The three lowest ³D° levels of C⁴⁺, with all forces screened at κ = 0.02

Two electrons move in continuous space around a fixed nucleus of charge 6. In atomic units,
H = p₁²/2 + p₂²/2 − 6exp(−0.02r₁)/r₁ − 6exp(−0.02r₂)/r₂ + exp(−0.02r₁₂)/r₁₂.
The ³D° sector has L = 2, odd parity and antisymmetry in the positions of 1 and 2. It has no s orbitals, so its continuum starts at E∞, the screened 2p energy of C⁵⁺. Enclose its lowest levels E₁ ≤ E₂ ≤ E₃, relative to the binding energies Bₖ = E∞ − Eₖ, taking the bound on E₄ from a homotopy.

Bounds and the final ranges are rounded outwards (lower ends down, upper ends up), but Ritz values along the path to the nearest. Gaps, shortfalls and margins come from the printed numbers, unless stated otherwise.

The start. Dropping exp(−0.02r₁₂)/r₁₂ leaves H(0), two electrons in −6exp(−0.02r)/r. Counting nodes in interval arithmetic gives −4.3809934369 ≤ E∞ ≤ −4.3809934367. Every other orbital with l ≥ 1 lies above −1.9, and twice that exceeds E∞, so below E∞ one electron stays in 2p. Screening raises a level by between 0 and 0.12:
orbital | Coulomb | screened ≥ | Coulomb + 0.12
3d | −2.0000 | −1.8821 | −1.8800
4d | −1.1250 | −1.0092 | −1.0050
5d | −0.7200 | −0.6067 | −0.6000
6d | −0.5000 | −0.3897 | −0.3800
7d | −0.3673 | −0.2604 | −0.2473
8d | −0.2813 | −0.1781 | −0.1613
9d | −0.2222 | −0.1232 | −0.1022
10d | −0.1800 | −0.0853 | −0.0600
11d | −0.1488 | −0.0587 | −0.0288
Adding E∞, the lowest ³D° levels of H(0) are at least −6.2631 (2p3d), −5.3902 (2p4d), −4.9877 (2p5d), −4.7707 (2p6d), −4.6414 (2p7d), −4.5591 (2p8d), −4.5042 (2p9d), −4.4663 (2p10d) and −4.4397 (2p11d).

The homotopy. H(t) = H(0) + t exp(−0.02r₁₂)/r₁₂ increases with t, so a lower bound on a level holds for all later t. Each step picks a t at which level j is still under the known bound ρ on level j + 1, and bounds level j by Temple's inequality, Eⱼ ≥ ⟨H⟩ − σ²/(ρ − ⟨H⟩), for a function of 165 terms with variance σ². It starts from H(0)'s level 6, and rounds each bound down:
t | known | ⟨H(t)⟩ | σ² | new
0.89 | E₆ ≥ −4.5591 | −4.56025 | 1.08e-6 | E₅ ≥ −4.5612
1 | E₅ ≥ −4.5612 | −4.64142 | 1.80e-6 | E₄ ≥ −4.6415
So the index falls from 6 to 4, and that level's Ritz value at t = 1 is −4.6414.

The lowest Ritz values along the path, in the homotopy's space of 165 terms:
t | E₁ | E₂ | E₃ | E₄ | E₅
0 | −6.2631 | −5.3901 | −4.9876 | −4.7706 | −4.6414
0.25 | −6.1141 | −5.3075 | −4.9361 | −4.7361 | −4.6171
0.5 | −5.9708 | −5.2281 | −4.8866 | −4.7030 | −4.5940
0.75 | −5.8331 | −5.1518 | −4.8392 | −4.6715 | −4.5721
1 | −5.7012 | −5.0788 | −4.7940 | −4.6414 | −4.5512

Temple and Lehmann. Take the bound on E₄ as ρ = −4.6415. No level lies between E₃ and ρ, so (H − E₃)(H + 4.6415) ≥ 0. Any ψ with ⟨H⟩ < −4.6415 and variance σ² then gives E₃ ≥ ⟨H⟩ − σ²/(−4.6415 − ⟨H⟩). Temple's bound uses the third Rayleigh–Ritz function, and Lehmann's the function that maximizes the right-hand side, among
ψ = [Aw₂P(Ω) + Aw₁P(Ω − 2)] exp(−3r₁ − 1.3r₂) + Aw₂P(Ω − 2) exp(−4.5r₁ − 4.5r₂) − (1 ↔ 2),
where wⱼ = xⱼ + iyⱼ, A = w₁z₂ − z₁w₂, and each P(n) is any polynomial of degree n in r₁, r₂, r₁₂ (absent for n < 0). The table gives the Ritz upper bound, that function's variance, the two lower bounds, and the gap from Lehmann to Ritz.
Ω | terms | Ritz | σ² | Temple | Lehmann | gap/B₃ | seconds
1 | 4 | −2.03 | 8.54 | – | – | – | 0.1
2 | 12 | −4.6784 | 0.200 | −10.1 | −5.09 | 1.0 | 0.4
3 | 28 | −4.7821 | 0.0299 | −5.00 | −4.818 | 0.087 | 0.8
4 | 55 | −4.7929 | 0.00450 | −4.823 | −4.7951 | 0.0053 | 1
5 | 96 | −4.79393 | 3.79e-4 | −4.7965 | −4.79407 | 3.4e-4 | 3
6 | 154 | −4.7939961 | 2.32e-5 | −4.79415 | −4.7940024 | 1.5e-5 | 6
Up to Ω = 1 the Ritz value exceeds −4.6415, so no lower bound is given. Interval arithmetic certifies −4.7940024 ≤ E₃ ≤ −4.7939961, and the upper bound gives the scale B₃ ≈ 0.4130.

A certificate of 10 terms:
ψ = (1 + 0.18r₁₂ − 0.42r₂² − 0.098r₂r₁₂ + 0.088r₂³ + 0.0059r₂r₁₂²) Aw₂ exp(−3r₁ − 1.3r₂) + (0.11 − 0.03r₂) Aw₁ exp(−3r₁ − 1.3r₂) + (2r₂ + 1.9r₁) Aw₂ exp(−4.5r₁ − 4.5r₂) − (1 ↔ 2)
has ⟨H⟩ ≈ −4.77662 and σ² ≈ 0.007483. Subtracting 0.007483/0.13512 gives E₃ ≥ −4.833, which is 0.094 B₃ short of the upper bound. Refitting without each term in turn, with unrounded coefficients, multiplies the shortfall by 7.3, 2.2, 8.3, 1.9, 8.7, 1.5, 1.4, 1.2, 1.4, 1.3.

Uncertified moments of three trial functions for E₃, where a cusp is the mean logarithmic slope of ψ/A at contact:
function | Ritz, Ω = 2 | Lehmann, Ω = 2 (mostly level 2) | Ritz, Ω = 6
⟨r₁⟩ = ⟨r₂⟩ | 2.571 | 2.566 | 3.838
⟨r₁₂⟩ | 4.407 | 4.391 | 6.905
⟨1/r₁₂⟩ | 0.3655 | 0.2874 | 0.1953
cusp in r₁ (Kato's value: −3) | −2.923 | −3.005 | −2.999

Level 2. The lower bound on E₃, rounded down, now serves as ρ = −4.795, with
ψ = [Aw₂P(Ω) + Aw₁P(Ω − 2)] exp(−3r₁ − 1.6r₂) + Aw₂P(Ω − 2) exp(−4.5r₁ − 4.5r₂) − (1 ↔ 2).
Ω | terms | Ritz | σ² | Temple | Lehmann | gap/B₂ | seconds
1 | 4 | −4.97 | 0.1295 | −5.71 | −5.69 | 1.0 | 0.1
2 | 12 | −5.0704 | 0.0225 | −5.153 | −5.095 | 0.035 | 0.5
3 | 28 | −5.07839 | 0.00230 | −5.0866 | −5.0797 | 0.0019 | 0.8
4 | 55 | −5.078831 | 1.303e-4 | −5.07930 | −5.078921 | 1.3e-4 | 2
5 | 96 | −5.0788464 | 6.11e-6 | −5.078868 | −5.0788532 | 9.7e-6 | 3
6 | 154 | −5.078846819 | 2.672e-7 | −5.07884777 | −5.07884729 | 6.7e-7 | 6
At Ω = 2, by the unrounded values, Lehmann gives up about 0.0050 in ⟨H⟩ to cut σ² from 0.0225 to 0.00798. So −5.07884729 ≤ E₂ ≤ −5.078846819, and the upper bound gives the scale B₂ ≈ 0.6979.

A certificate of 9 terms:
ψ = (1 − 0.25r₂ + 0.085r₁₂ − 0.074r₁r₂ − 0.032r₂r₁₂ + 0.071r₁r₁₂ − 0.035r₂³ + 0.028r₁r₂² − 0.027r₁r₂r₁₂) Aw₂ exp(−3r₁ − 1.6r₂) − (1 ↔ 2)
has ⟨H⟩ ≈ −5.07598 and σ² ≈ 0.00212. Subtracting 0.00212/0.28098 gives E₂ ≥ −5.0836, which is 0.0068 B₂ short of the upper bound. Refitted without each term in turn, the shortfall grows by factors of 32, 5.1, 2.1, 1.9, 1.8, 1.9, 22, 1.7, 1.6.

What mattered for E₂. With the space at Ω = 5 restricted in one way at a time, the unrounded bounds lie this far from the unrounded Ritz value at Ω = 6, in units of B₂:
restriction | terms | Ritz above | Lehmann below
full space | 96 | 6.0e-7 | 9.0e-6
without exp(−4.5r₁ − 4.5r₂) | 76 | 3.1e-6 | 6.9e-5
no r₁₂ in P | 41 | 0.0016 | 0.018
even powers of r₁₂ in P | 60 | 1.6e-4 | 0.0083
P linear in r₁₂ | 68 | 1.3e-5 | 8.1e-4
P quadratic in r₁₂ | 84 | 8.9e-7 | 4.1e-5
only the factor Aw₂ | 76 | 8.8e-7 | 1.5e-5

Level 1. The lower bound on E₂, rounded down, now serves as ρ = −5.079, with
ψ = [Aw₂P(Ω) + Aw₁P(Ω − 2)] exp(−3r₁ − 2.2r₂) + Aw₂P(Ω − 2) exp(−4.5r₁ − 4.5r₂) − (1 ↔ 2).
Ω | terms | Ritz | σ² | Temple | Lehmann | gap/B₁ | seconds
0 | 1 | −5.58 | 0.243 | −6.07 | −6.07 | 0.37 | 0.07
1 | 4 | −5.690 | 0.0331 | −5.745 | −5.718 | 0.021 | 0.1
2 | 12 | −5.70073 | 0.00261 | −5.7050 | −5.70167 | 7.1e-4 | 0.5
3 | 28 | −5.701154 | 1.65e-4 | −5.70142 | −5.701229 | 5.7e-5 | 0.9
4 | 55 | −5.7011682 | 8.68e-6 | −5.701183 | −5.7011764 | 6.2e-6 | 2
5 | 96 | −5.70116858 | 8.87e-7 | −5.7011701 | −5.70116958 | 7.6e-7 | 3
So −5.70116958 ≤ E₁ ≤ −5.70116858, and the upper bound gives the scale B₁ ≈ 1.320.

A certificate of 8 terms:
ψ = (1 + 0.29r₂ + 0.18r₁₂ + 0.13r₂² − 0.071r₁r₂ + 0.07r₁r₁₂ − 0.02r₁₂² + 0.029r₂³) Aw₂ exp(−3r₁ − 2.2r₂) − (1 ↔ 2)
has ⟨H⟩ ≈ −5.700603 and σ² ≈ 7.26e-4. Subtracting 7.26e-4/0.621603 gives E₁ ≥ −5.70178, which is 4.6e-4 B₁ short of the upper bound. Refitted without each term in turn, the shortfall grows by factors of 80, 3.7, 11, 1.8, 4.1, 4.4, 2.5, 1.4.

Where the slack in E₁ is. By quadrature, each range of the larger distance holds these shares of the Ritz function's probability and variance:
max(r₁, r₂) | probability at Ω = 4 | σ² at Ω = 2 | σ² at Ω = 4
below 0.3 | < 0.1% | 5.0% | 5.3%
0.3 to 0.9 | 2.4% | 48.8% | 34.9%
0.9 to 2 | 49.5% | 22.3% | 44.8%
2 to 5 | 47.9% | 22.1% | 12.9%
above 5 | 0.2% | 1.8% | 2.1%

What the starting level buys:
start at t = 0 | steps in t | E₄ ≥ | margin over E₃'s upper bound, in B₃
E₄ ≥ −4.7707 | none | −4.7707 | 0.056
E₅ ≥ −4.6414 | 0.99 | −4.6441 | 0.36
E₆ ≥ −4.5591 | 0.89, 1 | −4.6415 | 0.37
E₇ ≥ −4.5042 | 0.82, 1, 1 | −4.6415 | 0.37
E₈ ≥ −4.4663 | 0.765, 1, 1, 1 | −4.6415 | 0.37
E₉ ≥ −4.4397 | 0.72, 1, 1, 1, 1 | −4.6415 | 0.37

What follows. One unit of energy is about 27.211 eV, and the approximate values come from the lower ends. The last 2 columns show how far each lower bound falls short of the best upper one, divided by that level's scale.
k | Bₖ | ≈ Bₖ in eV | H(0) | Lehmann
1 | 1.32017514 to 1.32017615 | 35.9 | 0.43 | 7.6e-7
2 | 0.697853382 to 0.697853854 | 19.0 | 0.45 | 6.7e-7
3 | 0.4130026 to 0.4130090 | 11.2 | 0.47 | 1.5e-5
The fourth ³D° level is bound by at most 0.27.